The total spin of the ground state of a Heisenberg magnet on a graph of six sites and eleven bonds

Site i has spin sᵢ and spin vector Sᵢ (ħ = 1). How large can the total spin of a ground state be, and how much does a larger spin cost?
  (a) H = S₁·S₂ + S₁·S₃ + S₂·S₄ + S₂·S₅ + S₂·S₆ + S₃·S₄ + S₃·S₅ + S₃·S₆ + S₄·S₅ + S₄·S₆ + S₅·S₆, with all spins 1/2
  (b) H = S₁·S₂ + S₁·S₃ + S₂·S₄ + S₂·S₅ + S₂·S₆ + S₃·S₄ + S₃·S₅ + S₃·S₆ + 2S₄·S₅ + 2S₄·S₆ + 2S₅·S₆, with all spins 1/2
  (c) H = 2S₁·S₂ + 2S₁·S₃ + 2S₂·S₄ + 2S₂·S₅ + 2S₂·S₆ + 2S₃·S₄ + 2S₃·S₅ + 2S₃·S₆ + S₄·S₅ + S₄·S₆ + S₅·S₆, with all spins 1

(a) First take the state with
  S₁ + S₅ (spin 1) and S₂ + S₃ (spin 1) coupled to spin 0, with scalar product −2
  the singlet S₄·S₆ = −3/4
In a group of sites at its largest spin p, Sᵢ acts as sᵢ/p times the group's spin, and an inner bond gives sᵢsⱼ. A bond between separate factors of the state gives ⟨Sᵢᶻ⟩⟨Sⱼᶻ⟩. This gives ⟨H⟩ = −1/2 − 1/2 − 1/2 − 1/2 − 3/4 = −11/4 = −2.75.

If the spins of two groups of sites add up to p ≥ q, the scalar product of their spin vectors is at least −q(p + 1). Over all pairs of a group with total spin S, Σ Sᵢ·Sⱼ = [S(S+1) − Σ sᵢ(sᵢ+1)]/2. Two groups of sites whose spins add up to p and q have, at total spin S, a scalar product of at least [S(S+1) − p(p+1) − q(q+1)]/2. When a block's field μ equals one of its allowed values of S, S(S+1)/2 − μS is least there. A multiplet of spin 1 or more has a member with Σᵢ Sᵢᶻ ≥ 1. On it, write H as the sum of the left sides in
  (3/8)(−S₁ᶻ) ≥ −3/16
  (1/8)[S₁·S₂ − (S₁ + S₂)ᶻ] ≥ (1/8)[(2 − 2·(3/4))/2 − 1] = −3/32
  (1/8)[S₁·S₃ − (S₁ + S₃)ᶻ] ≥ −3/32
  (1/8)S₁·(S₂ + S₃) ≥ −(1/8)·(1/2)·2 = −1/8
  (1/4)[(S₂ + S₃)·(S₁ + S₄ + S₅) − (3/2)(S₁ + S₂ + S₃ + S₄ + S₅)ᶻ] ≥ (1/4)[(15/4 − 2 − 15/4)/2 − 9/4] = −13/16
  (1/4)[(S₂ + S₃)·(S₁ + S₄ + S₆) − (3/2)(S₁ + S₂ + S₃ + S₄ + S₆)ᶻ] ≥ −13/16
  (1/4)[(S₂ + S₃)·(S₁ + S₅ + S₆) − (3/2)(S₁ + S₂ + S₃ + S₅ + S₆)ᶻ] ≥ −13/16
  (1/2)[S₂·S₄ + S₂·S₅ + S₂·S₆ + S₄·S₅ + S₄·S₆ + S₅·S₆ − (S₂ + S₄ + S₅ + S₆)ᶻ] ≥ (1/2)[(2 − 4·(3/4))/2 − 1] = −3/4
  (1/2)[S₃·S₄ + S₃·S₅ + S₃·S₆ + S₄·S₅ + S₄·S₆ + S₅·S₆ − (S₃ + S₄ + S₅ + S₆)ᶻ] ≥ −3/4
  (7/4)Σᵢ Sᵢᶻ ≥ 7/4
The shared terms add up: −3/8 − 1/8 − 1/8 − (1/4)·(3/2) − (1/4)·(3/2) − (1/4)·(3/2) + 7/4 = 0 for S₁ᶻ; 1/8 + 1/8 + 1/4 + 1/4 + 1/4 = 1 for S₁·S₂, S₁·S₃; −1/8 − (1/4)·(3/2) − (1/4)·(3/2) − (1/4)·(3/2) − 1/2 + 7/4 = 0 for S₂ᶻ, S₃ᶻ; 1/4 + 1/4 + 1/2 = 1 for S₂·S₄, S₂·S₅, S₃·S₄, S₃·S₅, S₂·S₆, S₃·S₆; −(1/4)·(3/2) − (1/4)·(3/2) − 1/2 − 1/2 + 7/4 = 0 for S₄ᶻ, S₅ᶻ, S₆ᶻ; 1/2 + 1/2 = 1 for S₄·S₅, S₄·S₆, S₅·S₆. So its energy is at least −43/16 = −2.6875.

Every ground state therefore has spin 0, and reaching spin 1 costs at least −43/16 + 11/4 = 1/16 = 0.0625. Numerically (uncertified) the two energies are −2.750 and −2.250, so that is 13% of the true cost.

(b) First take the state with
  S₁ + S₆ (spin 1) and S₂ + S₃ (spin 1) coupled to spin 0, with scalar product −2
  the singlet S₄·S₅ = −3/4
This gives ⟨H⟩ = −1/2 − 1/2 − 1/2 − 1/2 + 2·(−3/4) = −7/2 = −3.5.

A multiplet of spin 1 or more has a member with Σᵢ Sᵢᶻ ≥ 1. On it, write H as the sum of the left sides in
  S₁·S₂ − (S₁ + S₂)ᶻ ≥ (2 − 2·(3/4))/2 − 1 = −3/4
  S₁·S₃ − (S₁ + S₃)ᶻ ≥ −3/4
  S₂·S₄ + S₂·S₅ + S₂·S₆ + S₄·S₅ + S₄·S₆ + S₅·S₆ − (S₂ + S₄ + S₅ + S₆)ᶻ ≥ (2 − 4·(3/4))/2 − 1 = −3/2
  S₃·S₄ + S₃·S₅ + S₃·S₆ + S₄·S₅ + S₄·S₆ + S₅·S₆ − (S₃ + S₄ + S₅ + S₆)ᶻ ≥ −3/2
  2Σᵢ Sᵢᶻ ≥ 2
Here −1 − 1 + 2 = 0 for S₁ᶻ, S₂ᶻ, S₃ᶻ, S₄ᶻ, S₅ᶻ, S₆ᶻ; 1 + 1 = 2 for S₄·S₅, S₄·S₆, S₅·S₆. So its energy is at least −5/2 = −2.5.

Every ground state therefore has spin 0, and reaching spin 1 costs at least −5/2 + 7/2 = 1. Numerically the two energies are −3.500 and −2.500, so that is all of the true cost.

(c) First take the state with
  S₁ + S₄ + S₅ + S₆ (spin 4) and S₂ + S₃ (spin 2) coupled to spin 2 up, with scalar product −10 and ⟨S₁ᶻ⟩ = ⟨S₄ᶻ⟩ = ⟨S₅ᶻ⟩ = ⟨S₆ᶻ⟩ = 5/6, ⟨S₂ᶻ⟩ = ⟨S₃ᶻ⟩ = −2/3
The moments follow from a rule: if spins p and q are coupled to total spin S with Sᶻ = S, the first has the mean z component [S(S+1) + p(p+1) − q(q+1)]/(2S + 2). This gives ⟨H⟩ = 2·(−5/4) + 2·(−5/4) + 2·(−5/4) + 2·(−5/4) + 2·(−5/4) + 2·(−5/4) + 2·(−5/4) + 2·(−5/4) + 1 + 1 + 1 = −17.

A multiplet of spin 3 or more has a member with Σᵢ Sᵢᶻ ≥ 3. On it, write H as the sum of the left sides in
  (3/2)(−S₁ᶻ) ≥ −3/2
  (1/2)[(S₂ + S₃)·(S₁ + S₄ + S₅) − 3(S₁ + S₂ + S₃ + S₄ + S₅)ᶻ] ≥ (1/2)[(12 − 6 − 12)/2 − 9] = −6
  (1/2)[(S₂ + S₃)·(S₁ + S₄ + S₆) − 3(S₁ + S₂ + S₃ + S₄ + S₆)ᶻ] ≥ −6
  (1/2)[(S₂ + S₃)·(S₁ + S₅ + S₆) − 3(S₁ + S₂ + S₃ + S₅ + S₆)ᶻ] ≥ −6
  (1/2)[(S₂ + S₃)·(S₁ + S₄ + S₅ + S₆) − 3(S₁ + S₂ + S₃ + S₄ + S₅ + S₆)ᶻ] ≥ (1/2)[(12 − 6 − 20)/2 − 9] = −8
  (1/2)[S₂·S₄ + S₂·S₅ + S₂·S₆ + S₄·S₅ + S₄·S₆ + S₅·S₆ − 3(S₂ + S₄ + S₅ + S₆)ᶻ] ≥ (1/2)[(12 − 4·2)/2 − 9] = −7/2
  (1/2)[S₃·S₄ + S₃·S₅ + S₃·S₆ + S₄·S₅ + S₄·S₆ + S₅·S₆ − 3(S₃ + S₄ + S₅ + S₆)ᶻ] ≥ −7/2
  (15/2)Σᵢ Sᵢᶻ ≥ 45/2
Here −3/2 − (1/2)·3 − (1/2)·3 − (1/2)·3 − (1/2)·3 + 15/2 = 0 for S₁ᶻ; 1/2 + 1/2 + 1/2 + 1/2 = 2 for S₁·S₂, S₂·S₄, S₂·S₅, S₁·S₃, S₃·S₄, S₃·S₅, S₂·S₆, S₃·S₆; −(1/2)·3 − (1/2)·3 − (1/2)·3 − (1/2)·3 − (1/2)·3 + 15/2 = 0 for S₂ᶻ, S₃ᶻ, S₄ᶻ, S₅ᶻ, S₆ᶻ; 1/2 + 1/2 = 1 for S₄·S₅, S₄·S₆, S₅·S₆. So its energy is at least −12.

Every ground state therefore has spin at most 2, and reaching spin 3 costs at least −12 + 17 = 5. Numerically the two energies are −17.000 and −11.000, so that is 83% of the true cost.